Two-dimensional H, 0.2 bohr off the centre of a cavity of radius 0.4: a lower bound from the local energy, built term by term

An electron moves in the xz plane at distance a from a nucleus A of charge 1, fixed on the z axis at z = −0.1. Its distance from the point B on that axis at z = 0.1 is b, and a hard wall confines it to b ≤ 0.4. E is the ground-state energy. In atomic units
  H = −∇²/2 + V, with V = −1/a.
A large variational calculation gives E ≈ 11.3639 (computed). The task is to prove a lower bound without a basis set.

The configurations are |a − b| ≤ 0.2 ≤ a + b with b ≤ 0.4. Let c = (a² + b² − 0.04)/(2ab), the cosine of the angle between the directions to A and B. The lowest state is unique and has no nodes, so it is a function of a and b. With Δ = ∇²,
  |∇a|² = 1, |∇b|² = 1, ∇a·∇b = c, Δa = 1/a, Δb = 1/b.

The local energy of φ = exp(−S) is
  W = Hφ/φ = V + ΔS/2 − |∇S|²/2.
For any state ψ of this form, integration by parts gives ⟨ψ|H − W|ψ⟩ = ∫|∇ψ − ψ∇φ/φ|²/2 ≥ 0, so E ≥ inf W (Barta's inequality). Here S must be finite inside the region. It may have cusps, but no kink across a line, which would add a delta function to W. W is concave in the coefficients of S, so optimizing them is a convex problem with one constraint for each configuration, and only a few constraints are active. Adding a multiple of f to S changes W at the rate Δf/2 − ∇S·∇f. It can raise the best bound by at most its coefficient times the sum of these rates, weighted by the active constraints' Lagrange multipliers. Limits are for ε → 0⁺. Where W diverges, the constraint is that its leading coefficient is not negative, and the rates are those of that coefficient. The rates use the printed coefficients. Multipliers and optimized values are only computed. The multipliers add up to 1, apart from those where W diverges, and negligible ones are left out. “Proved” means that W ≥ the bound, with its denominators cleared, was verified rigorously for all configurations by Bernstein subdivision. Proved bounds are rounded down, and the gaps and their percentages come from the bounds and E as printed.

Start with S = αa + β ln(0.16 − b²), for which
  W = (α − 2)/(2a) − α²/2 − 2β/(0.16 − b²) + 2αβbc/(0.16 − b²) − 2(β² + β)b²/(0.16 − b²)².
With β = −1 and α = 2, E ≥ 7.9 is proved, which leaves a gap of 3.5 to the computed E.
At the optimum, the active constraints are:
  (1) a = 0.4, b = 0.2 (on the axis, on the side of B): W = −α²/2 + 10αβ/3 − 50β²/9 + 5α/4 − 200β/9 − 5/2, multiplier 1
  (2) a = 0.2, b = 0.4 − ε (at the wall, on the axis, on the side of A): ε²W → −β²/2 − β/2, multiplier 8.9
  (3) a = ε, b = 0.2 (at A): εW → α/2 − 1, multiplier 8.2
Constraint (1) lies on a = 0.2 + b, where
  W = 5(α − 2)/(2(1 + 5b)) − 50β/(4 − 25b²) − 1250βb²/(4 − 25b²)² − (α − 50βb/(4 − 25b²))²/2.

Each new term comes from a scan of simple ones, with constants sized from the variational wave function. Every candidate in turn is added, with all the coefficients roughly optimized, and one is picked by how much of the gap it closes, with a penalty for a long Δf. The other candidates shown are sampled afterwards, favouring those that gain, but leaving out any that beat it or nearly tie. Pairs of the candidates shown are tried too, though some may be skipped. A pair is kept only if it looks clearly better than those tried that include the term picked and have no tiny coefficient. The search also tries dropping a term that it added earlier, or changing any constant in it. These tries are reported only when they are adopted.

Round 1. About 25 candidates are tried for a term γf, including these:
  f = b²/(0.2 + a)², Δf = 4/(0.2 + a)² − 2b²/(a(0.2 + a)³) − 8bc/(0.2 + a)³ + 6b²/(0.2 + a)⁴.
  f = a⁴, Δf = 16a².
  f = b², Δf = 4.
  f = (a² − b²)², Δf = 8/25.
With all the coefficients optimized again:
  f | rates at (1), (2), (3) | weighted sum | best γ | bound
  b²/(0.2 + a)² | −1.6, 0, −5 | −43 | −0.046 | 9.1
  a⁴ | −0.085, 0, 0 | −0.085 | no gain (meaning under about 1% of what is left to gain)
  b² | −0.13, 0, 0 | −0.13 | no gain
  (a² − b²)² | −0.35, 0, 0 | −0.35 | −6.6 | 8.9
Keep b²/(0.2 + a)², so that S = αa + β ln(0.16 − b²) + γb²/(0.2 + a)².
With γ = −0.05, β = −1 and α = 1.6, E ≥ 9 is proved, which leaves a gap of 2.4.
At the optimum, the active constraints are:
  (1) a = 0.31, b = 0.11 (on the axis, on the side of B): multiplier 0.96
  (2) a = 0.016, b = 0.184 (between A and B): multiplier 0.04
  (3) a = 0.2, b = 0.4 − ε (at the wall, on the axis, on the side of A): ε²W → −β²/2 − β/2, multiplier 21

Round 2. About 25 candidates are tried for a term δf, including these:
  f = b⁶, Δf = 36b⁴.
  f = ab², Δf = 4a + b²/a + 4bc.
  f = b³, Δf = 9b.
  f = (a² − b²)².
With all the coefficients optimized again:
  f | rates at (1), (2), (3) | weighted sum | best δ | bound
  b⁶ | 0.0023, 0.020, 0 | 0.0030 | 16 | 9.16
  ab² | 0.61, 0.74, 0 | 0.62 | 1.5 | 9.99
  b³ | 0.38, 0.77, 0 | 0.40 | 1.8 | 9.67
  (a² − b²)² | −0.045, 0.14, 0 | −0.038 | −1.7 | 9.15
Keep ab², so that S = αa + β ln(0.16 − b²) + γb²/(0.2 + a)² + δab².
With δ = 1.5, γ = −0.04, β = −0.998 and α = 1.59, E ≥ 9.95 is proved, which leaves a gap of 1.4.
At the optimum, the active constraints are:
  (1) a = 0.367, b = 0.167 (on the axis, on the side of B): multiplier 0.81
  (2) a = 0.022, b = 0.178 (between A and B): multiplier 0.14
  (3) a = 0.553, b = 0.353 (on the axis, on the side of B): multiplier 0.05

Round 3. About 20 candidates are tried for a term ηf, including these:
  f = a/(0.26 − b²), Δf = 1/(a(0.26 − b²)) + 4a/(0.26 − b²)² + 4bc/(0.26 − b²)² + 8ab²/(0.26 − b²)³.
  f = b³.
  f = b²/(0.1 + a), Δf = 4/(0.1 + a) − b²/(a(0.1 + a)²) − 4bc/(0.1 + a)² + 2b²/(0.1 + a)³.
  f = a⁴.
  f = b⁶.
  f = b⁴, Δf = 16b².
  f = b²/(0.1 + a)², Δf = 4/(0.1 + a)² − 2b²/(a(0.1 + a)³) − 8bc/(0.1 + a)³ + 6b²/(0.1 + a)⁴.
With all the coefficients optimized again:
  f | rates at (1), (2), (3) | weighted sum | best η | bound
  a/(0.26 − b²) | 0.60, 96, −420 | −7.1 | no gain
  b³ | 0.39, 0.74, −6.7 | 0.085 | 0.42 | 10.02
  b²/(0.1 + a) | 0.32, 6.2, −16 | 0.33 | 0.17 | 10.02
  a⁴ | 0.23, 0.0039, −13 | −0.46 | −2.3 | 10.56
  b⁶ | 0.011, 0.017, −0.45 | −0.011 | no gain
  b⁴ | 0.143, 0.239, −2.92 | 0.0033 | no gain
  b²/(0.1 + a)² | −0.62, 130, −16 | 17 | 0.0023 | 10.03
Keep a⁴, so that S = αa + β ln(0.16 − b²) + γb²/(0.2 + a)² + δab² + ηa⁴.
With η = −2.4, δ = 4.1, γ = −0.03, β = −0.984 and α = 1.58, E ≥ 10.53 is proved, which leaves a gap of 0.83.
At the optimum, the active constraints are:
  (1) a = 0.338, b = 0.138 (on the axis, on the side of B): multiplier 0.734
  (2) a = 0.022, b = 0.178 (between A and B): multiplier 0.13
  (3) a = 0.406, b = 0.323 (on the side of B): multiplier 0.13
  (4) a = 0.16, b = 0.36 (on the axis, on the side of A): multiplier 0.006
Constraint (4) lies on a = b − 0.2, where
  W = γ/b² + 8η(5b − 1)²/25 + 2δ(5b − 1)/5 + 2δb − 50β/(4 − 25b²) − 1250βb²/(4 − 25b²)² − 5γ/(b(5b − 1)) + 5(α − 2)/(2(5b − 1)) + 5δb²/(2(5b − 1)) − (α + 4η(5b − 1)³/125 + 2δb(5b − 1)/5 + δb² − 50βb/(4 − 25b²))²/2.

Round 4. About 20 candidates are tried for a term ζf, including these:
  f = b²/(0.1 + a).
  f = a³b², Δf = 4a³ + 9ab² + 12a²bc.
  f = b⁴.
  f = ab, Δf = a/b + b/a + 2c. It makes εW → ζ/10 at a = 0.2 + ε, b = ε, so ζ ≥ 0.
  f = ln(0.05 + a²), Δf = 80/(1 + 20a²)².
  f = b².
  f = a², Δf = 4.
With all the coefficients optimized again:
  f | rates at (1), (2), (3), (4) | weighted sum | best ζ | bound
  b²/(0.1 + a) | 1.31, 6.04, −10.4, −23.6 | 0.25 | 0.065 | 10.57
  a³b² | 0.14, 0.0027, −0.62, −0.18 | 0.021 | no gain
  b⁴ | 0.11, 0.24, −1.0, −3.8 | −0.041 | −0.51 | 10.57
  ab | 0.73, 3.2, −7.6, −11 | −0.10 | no gain
  ln(0.05 + a²) | −11, 40, −44, −92 | −9.1 | −0.014 | 10.68
  b² | 1.01, 1.76, −6.82, −16.6 | −0.016 | no gain
  a² | −0.42, 2.0, −8.0, −6.3 | −1.1 | −0.12 | 10.63
Some of their pairs, including the one that looked best, as ζf + κg:
  f | g | best ζ, κ | bound
  a³b² | a² | −1.2, −0.17 | 10.69
  b⁴ | a² | −1.6, −0.27 | 10.79
  b⁴ | ln(0.05 + a²) | −0.83, −0.018 | 10.73
  b²/(0.1 + a) | ln(0.05 + a²) | 0.069, −0.018 | 10.72
Keep b⁴ and a², so that S = αa + β ln(0.16 − b²) + γb²/(0.2 + a)² + δab² + ηa⁴ + ζb⁴ + κa².
With κ = −0.3, ζ = −1.7, η = −2, δ = 4.5, γ = −0.0225, β = −1 and α = 1.63, E ≥ 10.77 is proved, which leaves a gap of 0.59.
At the optimum, the active constraints are:
  (1) a = 0.1665, b = 0.0335 (between A and B): multiplier 0.5995
  (2) a = 0.382, b = 0.261 (on the side of B): multiplier 0.33
  (3) a = 0.03, b = 0.23 (on the axis, on the side of A): multiplier 0.07
  (4) a = 0.194, b = 0.394 (on the axis, on the side of A): multiplier 0.0005

Round 5. About 17 candidates are tried for a term νf, including these:
  f = b²/(0.1 + a).
  f = b⁶.
  f = b³.
  f = ln(0.05 + a²).
With all the coefficients optimized again:
  f | rates at (1), (2), (3), (4) | weighted sum | best ν | bound
  b²/(0.1 + a) | 8.7, −3.7, −42, −150 | 0.98 | 0.085 | 10.84
  b⁶ | 0.000023, 0.029, 0.027, −9.1 | 0.0069 | 8.4 | 10.82
  b³ | 0.15, −0.37, 0.063, −76 | −0.066 | −1.1 | 10.83
  ln(0.05 + a²) | 12, −24, 31, −730 | 1.1 | 0.058 | 10.82
Keep b²/(0.1 + a), so that S = αa + β ln(0.16 − b²) + γb²/(0.2 + a)² + δab² + ηa⁴ + ζb⁴ + κa² + νb²/(0.1 + a).
With ν = 0.08, κ = −0.3, ζ = −1.5, η = −2, δ = 4.3, γ = −0.053, β = −0.999 and α = 1.62, E ≥ 10.83 is proved, which leaves a gap of 0.53.
At the optimum, the active constraints are:
  (1) a = 0.145, b = 0.055 (between A and B): multiplier 0.54
  (2) a = 0.389, b = 0.245 (on the side of B): multiplier 0.34
  (3) a = 0.07, b = 0.27 (on the axis, on the side of A): multiplier 0.11
  (4) a = 0.15, b = 0.35 (on the axis, on the side of A): multiplier 0.01
  (5) a = 0.2, b = 0.4 − ε (at the wall, on the axis, on the side of A): ε²W → −β²/2 − β/2, multiplier 7.6
  (6) a = ε, b = 0.2 (at A): εW → α/2 − 5γ + δ/50 − 2ν − 1, multiplier 1.3

Round 6. About 16 candidates are tried for a term τf, including these:
  f = ln(0.05 + a²).
  f = b⁶.
  f = (a² − b²)².
  f = b²/(0.2 + a), Δf = 4/(0.2 + a) − b²/(a(0.2 + a)²) − 4bc/(0.2 + a)² + 2b²/(0.2 + a)³.
  f = b³.
  f = a/(0.26 − b²).
The rates are left out, because not all their weighted sums are reliable.
With all the coefficients optimized again:
  f | best τ | bound
  ln(0.05 + a²) | 0.055 | 10.88
  b⁶ | 12 | 10.87
  (a² − b²)² | no gain
  b²/(0.2 + a) | no gain
  b³ | −1.5 | 10.89
  a/(0.26 − b²) | 0.013 | 10.87
Some of their pairs, including the one that looked best, as τf + ξg:
  f | g | best τ, ξ | bound
  ln(0.05 + a²) | b⁶ | 0.029, 7.6 | 10.93
  b⁶ | (a² − b²)² | 7.5, −0.43 | 10.88
  ln(0.05 + a²) | b²/(0.2 + a) | 0.064, 0.063 | 10.94
  (a² − b²)² | b³ | 0.28, −1.8 | 10.89
Keep ln(0.05 + a²) and b²/(0.2 + a), so that S = αa + β ln(0.16 − b²) + γb²/(0.2 + a)² + δab² + ηa⁴ + ζb⁴ + κa² + νb²/(0.1 + a) + τ ln(0.05 + a²) + ξb²/(0.2 + a).
With ξ = 0.06, τ = 0.06, ν = 0.1, κ = −1, ζ = −3.5, η = −0.3, δ = 4.57, γ = −0.071, β = −1 and α = 1.568, E ≥ 10.91 is proved, which leaves a gap of 0.45.

In all, S = 1.568a − ln(0.16 − b²) − 0.071b²/(0.2 + a)² + 4.57ab² − 0.3a⁴ − 3.5b⁴ − a² + 0.1b²/(0.1 + a) + 0.06 ln(0.05 + a²) + 0.06b²/(0.2 + a)
gives E ≥ 10.91. The gap is 13% of the first one. Optimized, all the terms give 10.94, and leaving out one that was added earlier would give:
  without b²/(0.2 + a)²: 10.89
  without ab²: 10.23
  without a⁴: 10.91
  without b⁴: 10.75
  without a²: 10.73
  without b²/(0.1 + a): 10.92
  without ln(0.05 + a²): 10.85